Landau levels with both Rashba and Dresselhaus coupling

An electron in the continuum plane has H = ½π² + 0.4(σ_xπ_y − σ_yπ_x) + ½(σ_xπ_x − σ_yπ_y), with π = p + ½(−y, x) for a field B = 1, Pauli matrices σ and ħ = m = e = 1. With n the Landau index, the parity (−1)ⁿσ_z is conserved. Enclose E, the third Landau level of parity −1.

Bounds, including intermediate ones, are rounded outwards (lower ones down, upper ones up). Relative gaps and percentages come from the printed numbers.

The state (n, σ_z) has energy (n + ½). The Rashba term joins (n, ↑) to (n + 1, ↓), with the squared element 2·1·0.4²(n + 1) = 0.32(n + 1). The Dresselhaus term joins (n, ↓) to (n + 1, ↑), with ½(n + 1). The sector is a chain with energies aᵢ and bonds bᵢ from i to i + 1:
i | n, spin | aᵢ | bᵢ²
0 | 0, ↓ | 0.5 | 0.5
1 | 1, ↑ | 1.5 | 0.64
2 | 2, ↓ | 2.5 | 1.5
3 | 3, ↑ | 3.5 | 1.28
4 | 4, ↓ | 4.5 | 2.5
5 | 5, ↑ | 5.5 | 1.92
6 | 6, ↓ | 6.5 | 3.5
7 | 7, ↑ | 7.5 | 2.56
8 | 8, ↓ | 8.5 | 4.5
9 | 9, ↑ | 9.5 | 3.2
10 | 10, ↓ | 10.5 | 5.5
11 | 11, ↑ | 11.5 | 3.84

Cutting the chain gives upper bounds. For lower bounds, Cauchy–Schwarz trades each bond b of the tail for shifts −w and −b²/w of its two sites. If the tail then stays above ε, there are at most as many levels below ε as negative pivots dᵢ = aᵢ − ε − bᵢ²/dᵢ₊₁.

Keep 5 sites, with w alternating between 0.88 and 0.55 from b₄ on. Site 5 becomes 5.5 − 0.55 − 2.5/0.88 ≥ 2.109, and site 6 becomes 6.5 − 0.88 − 1.92/0.55 ≥ 2.129. Every two sites these rise by 0.86 and 0.84. At ε = 2.096:
  d₄ = 2.404 − 0.88 ≈ 1.524
  d₃ = 1.404 − 1.28/1.524 ≈ 0.564105
  d₂ = 0.404 − 1.5/0.564105 ≈ −2.25508
  d₁ = −0.596 + 0.64/2.25508 ≈ −0.312196
  d₀ = −1.596 + 0.5/0.312196 ≈ 0.0056
With two negative pivots, E ≥ 2.096. The plain cut at ε = 2.185 has
  d₄ = 2.315
  d₃ = 1.315 − 1.28/2.315 ≈ 0.762084
  d₂ = 0.315 − 1.5/0.762084 ≈ −1.65329
  d₁ = −0.685 + 0.64/1.65329 ≈ −0.29789
  d₀ = −1.685 + 0.5/0.29789 ≈ −0.0065
With three negative pivots, E ≤ 2.185.

Keep 10 sites, with w alternating between 0.42 and 0.62 from b₉ on. Site 10 becomes 10.5 − 0.62 − 3.2/0.42 ≥ 2.2609523, and site 11 becomes 11.5 − 0.42 − 5.5/0.62 ≥ 2.2090322. Every two sites these rise by 0.48 and 0.39. At ε = 2.0983104:
  d₉ = 7.4016896 − 0.42 ≈ 6.9816896
  d₈ = 6.4016896 − 4.5/6.9816896 ≈ 5.75714648
  d₇ = 5.4016896 − 2.56/5.75714648 ≈ 4.957024867
  d₆ = 4.4016896 − 3.5/4.957024867 ≈ 3.695620921
  d₅ = 3.4016896 − 1.92/3.695620921 ≈ 2.8821557947
  d₄ = 2.4016896 − 2.5/2.8821557947 ≈ 1.5342833326
  d₃ = 1.4016896 − 1.28/1.5342833326 ≈ 0.5674238729
  d₂ = 0.4016896 − 1.5/0.5674238729 ≈ −2.241836821
  d₁ = −0.5983104 + 0.64/2.241836821 ≈ −0.3128302107
  d₀ = −1.5983104 + 0.5/0.3128302107 ≈ 0.00000071
With two negative pivots, E ≥ 2.0983104. The plain cut at ε = 2.0983128 has
  d₉ = 7.4016872
  d₈ = 6.4016872 − 4.5/7.4016872 ≈ 5.793717709
  d₇ = 5.4016872 − 2.56/5.793717709 ≈ 4.9598292897
  d₆ = 4.4016872 − 3.5/4.9598292897 ≈ 3.6960177514
  d₅ = 3.4016872 − 1.92/3.6960177514 ≈ 2.8822091755
  d₄ = 2.4016872 − 2.5/2.8822091755 ≈ 1.5342969976
  d₃ = 1.4016872 − 1.28/1.5342969976 ≈ 0.5674289032
  d₂ = 0.4016872 − 1.5/0.5674289032 ≈ −2.241815786
  d₁ = −0.5983128 + 0.64/2.241815786 ≈ −0.312829932
  d₀ = −1.5983128 + 0.5/0.312829932 ≈ −0.00000027
With three negative pivots, E ≤ 2.0983128.

In exact arithmetic, with gaps relative to the cyclotron energy 1:
sites | first w | lower | upper | relative gap | seconds
3 | 1.5 | 1.5 | 3.0 | 1.5 | 0.03
4 | 0.9 | 2.07 | 2.34 | 0.27 | 0.03
5 | 0.88 | 2.096 | 2.185 | 0.089 | 0.03
6 | 0.53 | 2.097 | 2.116 | 0.019 | 0.04
8 | 0.45 | 2.09830 | 2.09865 | 3.5e-4 | 0.03
10 | 0.42 | 2.0983104 | 2.0983128 | 2.4e-6 | 0.04
12 | 0.4 | 2.0983105131 | 2.0983105213 | 8.2e-9 | 0.05

The eigenstate's weights on sites 0 to 9 are about 0.0832, 0.4252, 0.0541, 0.2523, 0.1372, 0.0413, 0.0058, 8.3e-4, 6.4e-5 and 5.9e-6 (uncertified). They give ⟨σ_z⟩ ≈ 0.439. Second-order perturbation theory from site 2 gives 2.5 + 0.64/1 − 1.5/1 ≈ 1.640, which is below the best lower bound by 46% of 1.

The first three levels of each parity:
parity | level | lower | upper
+1 | 1 | 0.13385 | 0.13386
+1 | 2 | 1.03311 | 1.03312
+1 | 3 | 2.08277 | 2.08278
−1 | 1 | 0.05381 | 0.05382
−1 | 2 | 1.14227 | 1.14228
−1 | 3 | 2.09831 | 2.09832
The ground level has parity −1, and the first gap lies between 0.08003 and 0.08005.